Temple's bound as a function of the coupling for a hindered plane rotor

A plane rotor has H = −d²/dθ² + V with V = gP and P = −2 cos θ − cos 2θ, on 2π-periodic functions and in units of its rotational constant. E₀ is its lowest energy. Enclose E₀ by explicit functions of a small g ≥ 0.

Bounds are rounded outwards (lower ones down, upper ones up). Percentage gaps come from the rounded numbers as printed.

The ground state has no node, so work among states even in θ. Put c = cos θ ∈ [−1, 1].

At g = 0, φ = 1 has energy 0 and the next level is 1. As
  P + 3 = −2c² − 2c + 4 = (1 − c)(2c + 4) ≥ 0
the next level stays at or above 1 − 3g. Averaging over the normalized measure, ⟨cⁿ⁺²⟩/⟨cⁿ⟩ = (n + 1)/(n + 2) and odd moments vanish, so ⟨c²⟩ = 1/2, ⟨c⁴⟩ = 3/8, ⟨c⁶⟩ = 5/16 and ⟨c⁸⟩ = 35/128. Then
  ⟨P⟩ = ⟨−2c² − 2c + 1⟩ = −1 + 1 = 0
  ⟨P²⟩ = ⟨4c⁴ + 8c³ − 4c + 1⟩ = 3/2 + 1 = 5/2
so for g < 1/3, Temple's inequality puts E₀ between η = 0 and η − (5/2)g²/(1 − 3g).

The state ψ = (1 + gh)φ with h = c²/2 + 2c − 1/4 has ⟨h⟩ = 0 and cancels the first order, leaving (H − η)ψ = g²Rφ with R = Ph = −c⁴ − 5c³ − 3c² + 5c/2 − 1/4. Here
  ⟨h²⟩ = ⟨c⁴/4 + 2c³ + 15c²/4 − c + 1/16⟩ = 3/32 + 15/8 + 1/16 = 65/32
  ⟨R⟩ = ⟨−c⁴ − 5c³ − 3c² + 5c/2 − 1/4⟩ = −3/8 − 3/2 − 1/4 = −17/8
  ⟨hR⟩ = ⟨−c⁶/2 − 9c⁵/2 − 45c⁴/4 − 7c³/2 + 45c²/8 − 9c/8 + 1/16⟩ = −5/32 − 135/32 + 45/16 + 1/16 = −3/2
  ⟨R²⟩ = ⟨c⁸ + 10c⁷ + 31c⁶ + 25c⁵ − 31c⁴/2 − 25c³/2 + 31c²/4 − 5c/4 + 1/16⟩ = 35/128 + 155/16 − 93/16 + 31/8 + 1/16 = 1035/128
So the squared norm is N = 1 + 65g²/32, and the form of H − η is q = −17g²/8 − 3g³/2. With Δ = 1 − 3g, Temple's inequality reads (Δq − g⁴⟨R²⟩)/(ΔN − q) ≤ E₀ − η ≤ q/N while ΔN > q, that is
  (−17g²/8 + 39g³/8 − 459g⁴/128)/(1 − 3g + 133g²/32 − 147g³/32) ≤ E₀ − η ≤ (−17g²/8 − 3g³/2)/(1 + 65g²/32)
Both sides start with the second-order term −17g²/8.

At three couplings, the last bounds on E₀ and their gap as a share of the second-order term are
g | lower | upper | numerical (uncertified) | size of that term | gap
1/31 | −0.0022609 | −0.0022568 | −0.0022581 | 0.00221 | 0.19%
1/12 | −0.015600 | −0.015407 | −0.015456 | 0.0148 | 1.3%
1/6 | −0.0661 | −0.0624 | −0.0630 | 0.0590 | 6.3%